Replacing the long-range repulsion in a 12-dot piece of the triangular lattice by a short-range lower bound

The dots, with one orbital each, lie on a triangular grid:

 1   2   3   4   5
   6   7   8
         9  10  11
              12

The 19 nearest-neighbour bonds are 1–2–3–4–5, 6–7–…–12, 1–6, 2–6, 2–7, 3–7, 3–8, 4–8, 7–9, 8–10 and 10–12. The Hamiltonian is H = −t Σ hᵢⱼ + U Σ nᵢ↑nᵢ↓ + Σ Vᵢⱼnᵢnⱼ, where hᵢⱼ = Σσ (c†ᵢσ cⱼσ + h.c.) hops along a bond. Here t = 1 and U = 20, so energies are in units of t. The last sum has each pair of dots once. At r spacings apart, Vᵢⱼ is 8/r rounded to 0.01.

E₀ is the lowest energy of this finite extended Hubbard model with four electrons. How much of the repulsion can a short-range model keep, while staying below it as an operator?

Bounds are rounded outwards (lower ones down, upper ones up), and the uniform repulsion W is rounded down. Errors come from the printed numbers.

Up to one-body terms the repulsion is ½Σᵢⱼ Vᵢⱼnᵢnⱼ, with Vᵢᵢ = U. Some of its rows are:
dot 1: 20.00, 8.00, 4.00, 2.67, 2.00, 8.00, 4.62, 3.02, 3.02, 2.31, 1.84, 1.84
dot 2: 8.00, 20.00, 8.00, 4.00, 2.67, 8.00, 8.00, 4.62, 4.00, 3.02, 2.31, 2.22
dot 3: 4.00, 8.00, 20.00, 8.00, 4.00, 4.62, 8.00, 8.00, 4.62, 4.00, 3.02, 2.67
dot 4: 2.67, 4.00, 8.00, 20.00, 8.00, 3.02, 4.62, 8.00, 4.00, 4.62, 4.00, 3.02
dot 5: 2.00, 2.67, 4.00, 8.00, 20.00, 2.22, 3.02, 4.62, 3.02, 4.00, 4.62, 3.02
dot 6: 8.00, 8.00, 4.62, 3.02, 2.22, 20.00, 8.00, 4.00, 4.62, 3.02, 2.22, 2.31

Put xᵢ = nᵢ − ρᵢ, with ρ = (0.72, 0.18, 0.21, 0.13, 0.88, 0.22, 0.31, 0.16, 0.18, 0.11, 0.21, 0.69) rounded from the density of H's numerical ground state and adjusted so that Σxᵢ = 0; all eigenvalues below are on such neutral vectors. If V − W is positive semidefinite on them, dropping ½x·(V − W)x can only lower the energy. This is Onsager's argument, and it leaves the repulsion W and a one-body potential. The simpler model's ground state, tried in the full H, also gives an upper bound. A uniform on-site W can be as large as V's least eigenvalue, 8.823, whose charge pattern is (0.19, −0.18, −0.08, 0.28, −0.09, −0.24, 0.57, −0.45, −0.22, 0.42, −0.09, −0.10). With W = 8.82, the dropped term's mean in H's numerical ground state is spread over V's eigenvectors as follows.

eigenvalue v | ⟨x²⟩ along it | ½(v − 8.82)⟨x²⟩
8.823 | 0.2419 | 0.0004
9.417 | 0.2075 | 0.062
10.115 | 0.2287 | 0.148
10.600 | 0.2026 | 0.180
11.790 | 0.1935 | 0.287
11.970 | 0.3109 | 0.490
13.426 | 0.2250 | 0.518
15.500 | 0.1360 | 0.454
20.973 | 0.0750 | 0.456
23.552 | 0.0473 | 0.348
31.341 | 0.0354 | 0.399

A small semidefinite program then chooses, for each of three ranges, a W that is positive semidefinite on neutral vectors and makes that mean nearly least, and V − W ⪰ 0 is checked exactly after rounding. The longest-ranged W is not shown. The table has each entry where some W isn't 0.

dot or pair | V | W on-site | W up to one bond
1 | 20.00 | 10.96 | 16.13
2 | 20.00 | 8.94 | 13.95
3 | 20.00 | 9.87 | 14.54
4 | 20.00 | 7.72 | 13.55
5 | 20.00 | 12.92 | 12.77
6 | 20.00 | 10.39 | 14.91
7 | 20.00 | 7.40 | 12.79
8 | 20.00 | 8.60 | 13.80
9 | 20.00 | 11.04 | 13.56
10 | 20.00 | 7.96 | 11.33
11 | 20.00 | 10.42 | 13.14
12 | 20.00 | 12.22 | 13.03
1–2 | 8.00 | 0 | 3.42
1–6 | 8.00 | 0 | 3.97
2–3 | 8.00 | 0 | 2.67
2–6 | 8.00 | 0 | 3.08
2–7 | 8.00 | 0 | 1.93
3–4 | 8.00 | 0 | 2.99
3–7 | 8.00 | 0 | 2.03
3–8 | 8.00 | 0 | 2.78
4–5 | 8.00 | 0 | 1.85
4–8 | 8.00 | 0 | 2.50
6–7 | 8.00 | 0 | 2.36
7–8 | 8.00 | 0 | 2.26
7–9 | 8.00 | 0 | 2.34
8–9 | 8.00 | 0 | 2.84
8–10 | 8.00 | 0 | 2.39
9–10 | 8.00 | 0 | 2.10
10–11 | 8.00 | 0 | 1.20
10–12 | 8.00 | 0 | 0.75
11–12 | 8.00 | 0 | 1.66

Each interacting model's energy is certified by Cholesky factorization in every spin sector, in about 2.2 s. The best determinant found, with Sᶻ = 1, gives 12.659, which is 0.276 above the last row's upper bound. Errors are measured from that bound, as shares of this correlation energy.

W | largest eigenvalue of V − W | dropped term's mean in H's state | Σ⟨nᵢ↑nᵢ↓⟩ in the simpler model | E₀ ≥ | E₀ ≤ | lower bound's error
none (Hartree) | 31.34 | 11.739 | 0.48 | −13.340 | 25.690 | 9320%
uniform on-site | 22.52 | 3.342 | 0.06 | 6.630 | 16.457 | 2084%
on-site | 21.39 | 2.287 | 0.05 | 9.362 | 14.992 | 1095%
up to one bond | 12.67 | 0.724 | 0.01 | 11.524 | 12.616 | 311%
up to two bonds | 5.61 | 0.193 | 0.01 | 12.170 | 12.409 | 77%
all of V | 0.00 | 0.000 | 0.01 | 12.382 | 12.383 | –

A lower bound loses the dropped mean plus whatever the simpler model gains by relaxing: in the row “uniform on-site”, 3.342 + 2.411 = 5.753. Cutting V off in the fluctuations x, while keeping the one-body potential, isn't safe. Taking U alone or U and the bonds' Vᵢⱼ as W leaves least eigenvalues of −11.18 and −12.25 in V − W, and gives energies of about 17.666 and 12.140, the first of which is above E₀. The uniform model's lowest state is a singlet, while the full model's is a triplet.